Bose–Bose mixture on the diamond lattice at filling 1/2 + 1/2

Each site of the infinite diamond lattice holds any number of bosons a and b, with n = n_a + n_b. A site has 4 neighbours.
H = −Σ_⟨ij⟩ K_ij + Σ u_i, with K_ij = a_i†a_j + b_i†b_j + h.c. and u = 3n_a(n_a − 1) + 3n_b(n_b − 1) − 3n_a n_b.
Bound e, the lowest energy per site at mean density ⟨n_a⟩ = 1/2 and ⟨n_b⟩ = 1/2.

Bounds and percentage ranges are rounded outwards (lower ends down, upper ends up). Gaps and other percentages come from the printed numbers.

Anderson's bound writes H as a sum of overlapping cluster Hamiltonians h, each at least its lowest level. A chemical potential handles the density: replacing u by v = u + 4n shifts e by 4. Each h conserves N = Σ n, so small N can be diagonalized (levels at or near the minimum are rounded down, to certified floors). For the tail of large N, h is bounded by a sum of one-site floors, since ±K_ij ≤ n_i + n_j, and minimizing over the composition gives u ≥ ¾n² − 3n.
A bond has h = −K₁₂ + ¼(v₁ + v₂). On |a, b⟩, |ab, 0⟩ (symmetrized) it is [2, −2; −2, 5/4]. For N = 0…7 the lowest levels, with their (N_a, N_b), are 0, 0 (1, 0), −0.4099 (1, 1), −0.174 (2, 1), −0.315 (2, 2), 0.269 (3, 2), 0.477 (3, 3), 1.41 (4, 3). For whole n the floor is 0.1875n² − 0.75n ≥ 0.6n − 2.4 on each end, so h ≥ 0.6N − 4.8, which is at least 0 from N = 8 on. So e ≥ −4 + 2 × (−0.4099) ≥ −4.820.

Trial states bound e from above. The best Gutzwiller product of one-site states that was found has probabilities P(0), P(1), … ≈ 0.352, 0.367, 0.218, 0.054, 0.008, 0.001, <0.001, … with |⟨a⟩| = 0.67 and |⟨b⟩| = 0.67. From its unrounded amplitudes, on-site energy −0.328 and hopping −3.603 give e ≤ −3.931. Products of clusters of 2 sites, holding 1/4 of the bonds, give −3.947.

In the table, a cluster's bonds first have equal weights within a class, each with its share of its ends. Then each u, n_a, n_b and bond gets its own weight. The chemical potential is optimized for every entry. Sectors up to the listed N are certified one by one, on symmetric states, which hold the lowest level by Perron–Frobenius. Gaps from the reweighted bounds to −3.947 are relative to T = 3.60, the size of the hopping energy in the cluster product.
clusters | sites | N ≤ | states in the largest sector | e ≥ (equal) | e ≥ (reweighted) | gap | seconds
bonds | 2 | 18 | 50 | −4.820 | −4.820 | 24% | 0.9
pairs of adjacent bonds | 3 | 13 | 512 | −4.447 | −4.439 | 14% | 4

Once averaged over the lattice's symmetries, a state has the same ⟨n⟩, ⟨u⟩ and ⟨K⟩ throughout each class, and reweighting exploits that. The optimum of the equally weighted pairs of adjacent bonds has these uncertified averages:
part | averages | its best share of the class's u or K
α: 1 site of degree 2 | ⟨n⟩ = 1.02, ⟨u⟩ = −0.617 | 0.63
β: 2 sites of degree 1 | ⟨n⟩ = 0.98, ⟨u⟩ = −0.687 | 0.37
2 bonds α–β | ⟨K⟩ = 1.90 | 1.00
After reweighting, ⟨u⟩ = −0.643 on sites and ⟨K⟩ = 1.90 on bonds. Leaving the weights of n or of u unoptimized gives −4.446 or −4.446. With all weights free, also making equivalent sites agree on every P(n) up to n = 4 gives −4.435. At the reweighted optimum (−4.439) the 3-site cluster has N = 2 and 4 with weights 0.50 and 0.50, and P(n) ≈ 0.331, 0.379, 0.253, 0.034, 0.003, <0.001, … on a site of degree 2, against 0.352, 0.367, 0.219, 0.053, 0.008, 0.001, <0.001, … in the cluster product. Thus −4.435 ≤ e ≤ −3.947, and the Gutzwiller bound is too high by 0.44% to 14% of T.

With the hopping scaled by s, using reweighted pairs of adjacent bonds:
s | e ≥ | Gutzwiller e ≤
1/4 | −1.839 | −1.594
1/2 | −2.610 | −2.236
3/4 | −3.503 | −3.051
5/4 | −5.396 | −4.846
3/2 | −6.365 | −5.782
2 | −8.323 | −7.689
As e is concave in s, the true hopping energy at s = 1 is at least (−8.323 + 3.947)/1 = −4.376 and at most (−3.947 + 1.839)/0.75 < −2.810.